Lattice gas on the ruby lattice, with a hard core, V₃, V₄ and V₅

The infinite ruby lattice has sites (−1,−1), (2,−1), (1,1), (3,1), (−1,2), (1,3), repeated with periods (5,0) and (0,5), with metric R² = x² + xy + y². Each site has an occupation n = 0 or 1, and H = Σ V nᵢnⱼ, counting each pair once, with couplings labelled by symmetry class. No two particles may form a pair of class 1 or 2.

class | R² | example | pairs per site
1 | 3 | (2,−1) to (1,1) | 1
2 | 4 | (1,1) to (3,1) | 1
3 | 7 | (4,−1) to (1,1) | 1
4 | 9 | (−2,1) to (1,1) | 1
5 | 12 | (−1,−1) to (1,1) | 1/2

Bound the least energy per site E₀ at each density θ from 0 to close packing, for (V₃, V₄, V₅) = (3, 2, −2), (10, 1, 2), (5, 2, 2) and (6, 5, 2).

With spatial averages θ = ⟨n⟩ and P = ⟨nᵢnⱼ⟩, the energy per site is E = V₃P₃ + V₄P₄ + (1/2)V₅P₅. An inequality that holds in every state of a small cluster can be averaged over all the cluster's symmetry images. That makes it a linear constraint on these moments in any configuration, periodic or not. Below, a, b, c, … are the values on a cluster's sites, in order, and brackets give the classes of their pairs. Coexisting domains of two structures attain the chord between their points (θ, E). Kanamori's method proves a chord to be E₀ by writing E minus the chord as a sum of nonnegative terms.

For (3, 2, −2), E = 3P₃ + 2P₄ − P₅. A search of periodic cells suggests these structures, with moments (θ, P₃, P₄, P₅):
I: the empty lattice; (0, 0, 0, 0); E = 0
II: particles only at (4,−3), (−1,−1), (1,1), (6,3), (2,4), (−2,6), with periods (10,0), (0,10) (24-site cell); (1/4, 0, 0, 1/4); E = −1/4
III: particles only at (−1,−1), (1,1), (2,4), (3,6), with periods (5,0), (−5,10) (12-site cell); (1/3, 1/6, 0, 1/3); E = 1/6

On the pair a (−1,−1), b (1,1) [in class 5], L₁ = ⟨a(1−b)⟩ = θ − P₅ ≥ 0.
Chord I–II is exact, as E + θ = L₁ + 3P₃ + 2P₄ ≥ 0.
On the rectangle a (2,−1), b (4,−1), c (1,1), d (3,1) [ab, ac, bd, cd excluded; ad, bc in class 3], the integer N = a+b+c+d has ⟨N⟩ = 4θ and ⟨N²⟩ = 4θ + 4P₃, so (N−1)(N−2) ≥ 0 gives L₂ = 1 − 4θ + 2P₃ ≥ 0.
Chord II–III is exact, as E − (5θ − 3/2) = L₁ + (3/2)L₂ + 2P₄ ≥ 0.
On (1,1), (3,1), (1,3) [all pairs excluded], only one particle fits, so L₃ = 1 − 3θ ≥ 0.
Also 1/3 − θ = (1/3)L₃, so III is close-packed.

So at chemical potential μ the ground state has θ = 1/4 for −1 < μ < 5. A linear program at fixed θ also bounds E₀, starting from the range that the one-site moment leaves each term alone (Fréchet's inequalities). The table gives its bound at the θ of II and III as larger clusters are admitted, and the worst gap there, relative to |E| = 1/4 of II.

θ | 1/4 | 1/3 | gap
each term alone (Fréchet) | −1/4 | −1/3 | 200%
plus L on ≤ 3 sites | −1/4 | −1/3 | 200%
plus L on ≤ 4 sites | −1/4 | 1/6 | 0

For (10, 1, 2), E = 10P₃ + P₄ + P₅. The candidates are:
I: θ = 0, E = 0
IV: particles only where x + y ≡ 3 mod 5 (6-site cell); (1/6, 0, 0, 0); E = 0
V: particles only at (−1,−3), (1,1), (2,4), with periods (5,0), (−5,10) (12-site cell); (1/4, 0, 1/12, 0); E = 1/12
VI: particles only at (−1,−1), (−1,2), (1,3), (3,6), with periods (5,0), (−5,10) (12-site cell); (1/3, 1/6, 1/6, 0); E = 11/6

Chord I–IV is exact, as E = 10P₃ + P₄ + P₅ ≥ 0.
On the regular hexagon a (1,−2), b (−1,−1), c (2,−1), d (−2,1), e (1,1), f (−1,2) [ab, ac, bd, ce, df, ef excluded; ad, ae, bc, bf, cf, de in 4; af, be, cd in 5], N = a+b+c+d+e+f has ⟨N⟩ = 6θ and ⟨N²⟩ = 6θ + 12P₄ + 6P₅, so (N−1)(N−2) ≥ 0 gives L₄ = 1 − 6θ + 6P₄ + 3P₅ ≥ 0.
Chord IV–V is exact, as E − (θ − 1/6) = (1/6)L₄ + 10P₃ + (1/2)P₅ ≥ 0.
Chord V–VI is exact, as E − (21θ − 31/6) = 5L₂ + (1/6)L₄ + (1/2)P₅ ≥ 0.
So θ = 1/6 for 0 < μ < 1 and θ = 1/4 for 1 < μ < 21. At θ = 1/3 the linear program's bound, with Fréchet's inequalities always kept, drops from 11/6 to 1/6 without L₂ and 5/3 without L₄. No other single L matters there.

For (5, 2, 2), E = 5P₃ + 2P₄ + P₅. The candidates are:
I: θ = 0, E = 0
IV: θ = 1/6, E = 0
V: θ = 1/4, E = 1/6
III: θ = 1/3, E = 7/6

Chord I–IV is exact, as E = 5P₃ + 2P₄ + P₅ ≥ 0.
Chord IV–V is exact, as E − (2θ − 1/3) = (1/3)L₄ + 5P₃ ≥ 0.
Chord V–III is exact, as E − (12θ − 17/6) = (5/2)L₂ + (1/3)L₄ ≥ 0.
So θ = 1/6 for 0 < μ < 2 and θ = 1/4 for 2 < μ < 12. At θ = 1/3 the linear program's bound drops from 7/6 to 1/3 without L₂ and 5/6 without L₄. No other single L matters there.

For (6, 5, 2), E = 6P₃ + 5P₄ + P₅. The candidates are:
I: θ = 0, E = 0
IV: θ = 1/6, E = 0
VII: particles only at (2,−6), (4,−3), (−6,−1), (−1,−1), (1,1), (4,2), (−4,3), (−2,6), (3,6), with periods (10,−10), (5,10) (36-site cell); (1/4, 0, 0, 1/6); E = 1/6
III: θ = 1/3, E = 4/3

Chord I–IV is exact, as E = 6P₃ + 5P₄ + P₅ ≥ 0.
Chord IV–VII is exact, as E − (2θ − 1/3) = (1/3)L₄ + 6P₃ + 3P₄ ≥ 0.
Chord VII–III is exact, as E − (14θ − 10/3) = 3L₂ + (1/3)L₄ + 3P₄ ≥ 0.
So θ = 1/6 for 0 < μ < 2 and θ = 1/4 for 2 < μ < 14. At θ = 1/3 the linear program's bound drops from 4/3 to 1/3 without L₂ and 1 without L₄. No other single L matters there.

The searches whose results were kept took 0.03 s, with candidate clusters and inequalities already listed.